Error bounds on the electric field gradient at Al in AlH²⁺

AlH²⁺ has a bond of 1.65 Å, with z pointing from Al to H. Ĥ is the Coulomb Hamiltonian of 2 electrons in all 31 aug-cc-pVDZ orbitals outside a frozen core of 10 electrons, where Hartree–Fock (RHF) fills 4σ². Its rounded integrals define a finite-basis problem, not the continuum one. Energies are in mEh, with totals counted from E(RHF) = −241.579 Eh. The lowest Fock levels are 4σ −1041 (60% on Al), 5σ −597 (79% on Al), 2π −458 (100% on Al), 6σ −312 and 7σ −258. Percentages are uncertified weights of orbitals on atoms and, below, of vectors in excitations i → a of the RHF determinant (only the largest are listed).

ψ is the lowest of 179 ¹A₁ states (in C₂v), and A is the electric field gradient at Al, Σq(3z² − r²)/r⁵ over all other charges q, about that nucleus (in a.u.). Operators are projected on these states. Enclose ⟨A⟩ in ψ from the means E, a and standard deviations σ, Δ of Ĥ, A in trial states φ: the normalized Møller–Plesset wavefunctions through a given order. A sharp floor under the second level may be used. Bounds are rounded outwards. Widths are taken from the printed bounds; other table entries, intermediate steps and diagnostics use unrounded values.

As an exception, ratios quoted in the text come from the printed numbers. Bounds on sin θ and the margin after ± are rounded up, and the worst-case cos θ down.

The one-electron matrix of A has the rounded eigenvalues −3.8, …, 1.33, and the nuclei and frozen electrons add 0.07. Filling the unrounded ones from either end with 1 pair gives A₋ = −7.6 ≤ A ≤ A₊ = 2.8. The determinant's Δ² = 2×0.461² (4σ → 14σ) + 2×0.328² (4σ → 5σ) + 2×0.260² (4σ → 11σ) + 2×0.203² (4σ → 8σ) + 2×0.189² (4σ → 10σ) + 2×0.185² (4σ → 16σ) + … ≈ 1.05², and its σ² = 225² is 13% 4σ² → 5σ², 9.6% 4σ² → 8π² and 6.5% 4σ² → 2π². The second ¹A₁ level (81% 4σ → 5σ), rounded down, is β = 187. A verified Cholesky factorization of Ĥ − β plus a rank-one term proves that only ψ lies below it (this step needs the whole matrix, and is not timed below).

Write ψ = φ cos θ + χ sin θ, with χ ⊥ φ. Any admixture of levels above β adds to the spread of φ's energy, so (Temple, Eckart) tan θ ≤ σ/(β − E), which for order 1 is 64.63/(187 + 35.5): at worst, sin θ = 0.2790 and cos θ = 0.9602. If B ⪰ 0 has mean b in φ, Cauchy–Schwarz gives ⟨B⟩ ≥ ⟨ψ|B|φ⟩²/b ≥ (b cos θ − Δ sin θ)²/b for a positive bracket (Weinhold). Here a = −0.30 and Δ = 1.039. For B = A + 7.6 the bracket is 7.30×0.9602 − 1.039×0.2790 = 6.72, so ⟨A⟩ ≥ −7.6 + 6.72²/7.30 ≈ −1.5. For B = 2.8 − A the bracket is 3.10×0.9602 − 1.039×0.2790 = 2.69, so ⟨A⟩ ≤ 2.8 − 2.69²/3.10 ≈ 0.5. Without Δ, the bound a ± (A₊ − A₋) sin θ = −0.30 ± 2.91 is 2.9 times as wide.

The same steps for each trial state, with the milliseconds taken to find it, give:
φ | dimension | ms | E | σ | a | Δ | sin θ ≤ | lower | upper
RHF | 1 | <0.1 | 0.0 | 225 | −0.30 | 1.05 | 0.769 | −5.6 | 2.4
order 1 | 179 | 0.1 | −35.5 | 64.6 | −0.30 | 1.04 | 0.279 | −1.5 | 0.5
order 2 | 179 | 0.1 | −40.0 | 28.0 | −0.27 | 1.00 | 0.123 | −0.63 | 0.02
order 3 | 179 | 0.2 | −41.0 | 13.8 | −0.25 | 0.979 | 0.0605 | −0.40 | −0.12
order 4 | 179 | 0.2 | −41.3 | 7.31 | −0.24 | 0.963 | 0.0321 | −0.32 | −0.17
order 6 | 179 | 0.2 | −41.4 | 2.15 | −0.235 | 0.947 | 0.00941 | −0.254 | −0.216
order 8 | 179 | 0.3 | −41.4 | 0.594 | −0.2324 | 0.943 | 0.00260 | −0.2374 | −0.2274

The RHF value, −0.30248, is first excluded by order 6, and order 8 proves that correlation in this space raises ⟨A⟩ by 0.0650 to 0.0751 a.u. ⟨A⟩ is negative, as order 3 is the first to prove. The width at order 8 is 14% of 0.0710, the distance from RHF's −0.3025 to the uncertified true −0.2315.

Diagonalization (uncertified) gives E₀ = −41.45 and ⟨A⟩ = −0.23150, and locates the slack. For some of the trial states, the table compares the bound on sin θ that an exact E₀ would allow with the true value, and then shows what the error χ is made of and how much it changes ⟨A⟩:
φ | E − E₀ | Eckart's √((E − E₀)/(β − E₀)) | true sin θ | χ | cosine of χ and (A − a)φ | linear term, sin 2θ ⟨χ, Aφ⟩ | ⟨A⟩ − a
order 1 | 5.9 | 0.17 | 0.11 | 78% doubles | 0.31 | 0.071 | 0.065
order 2 | 1.4 | 0.079 | 0.061 | 67% doubles | 0.34 | 0.041 | 0.038
order 3 | 0.40 | 0.042 | 0.035 | 60% doubles | 0.34 | 0.023 | 0.022
order 4 | 0.12 | 0.024 | 0.020 | 55% doubles | 0.33 | 0.013 | 0.012
order 6 | 0.010 | 0.0068 | 0.0059 | 53% doubles | 0.32 | 0.0035 | 0.0035

At order 2, the bound on sin θ is 2.0 times the truth: it allows for an error only 228 above E₀, while the root-mean-square excitation is 463.

With order 8's sin θ ≤ 0.00260, other observables are bounded too:
observable | range | RHF | a | Δ | lower | upper
number of promoted electrons, the total occupation of the orbitals that RHF leaves empty | [0, 2] | 0 | 0.1049 | 0.443 | 0.1025 | 0.1072
dipole moment μ_z, Σqz over all charges q, about the centre of nuclear charge (in D) | [−27.9, 34.6] | −1.672 | −1.227 | 4.64 | −1.252 | −1.202

Varying Al–H, with new orbitals, order 8 gives:
Al–H | β − E | σ | sin θ ≤ | range | a | Δ | lower | upper
1.40 Å | 249 | 0.487 | 0.00196 | [−8.2, 2.9] | −0.369 | 1.27 | −0.375 | −0.364
1.65 Å | 228 | 0.594 | 0.00260 | [−7.6, 2.8] | −0.2324 | 0.943 | −0.2374 | −0.2274
1.90 Å | 219 | 0.603 | 0.00275 | [−6.61, 2.69] | −0.1401 | 0.726 | −0.1441 | −0.1360
2.20 Å | 205 | 0.659 | 0.00323 | [−5.87, 2.68] | −0.0859 | 0.599 | −0.0898 | −0.0819
2.60 Å | 135 | 1.22 | 0.00909 | [−5.46, 2.68] | −0.057 | 0.554 | −0.068 | −0.046

So ⟨A⟩ rises at each step from 1.40 Å to 2.60 Å.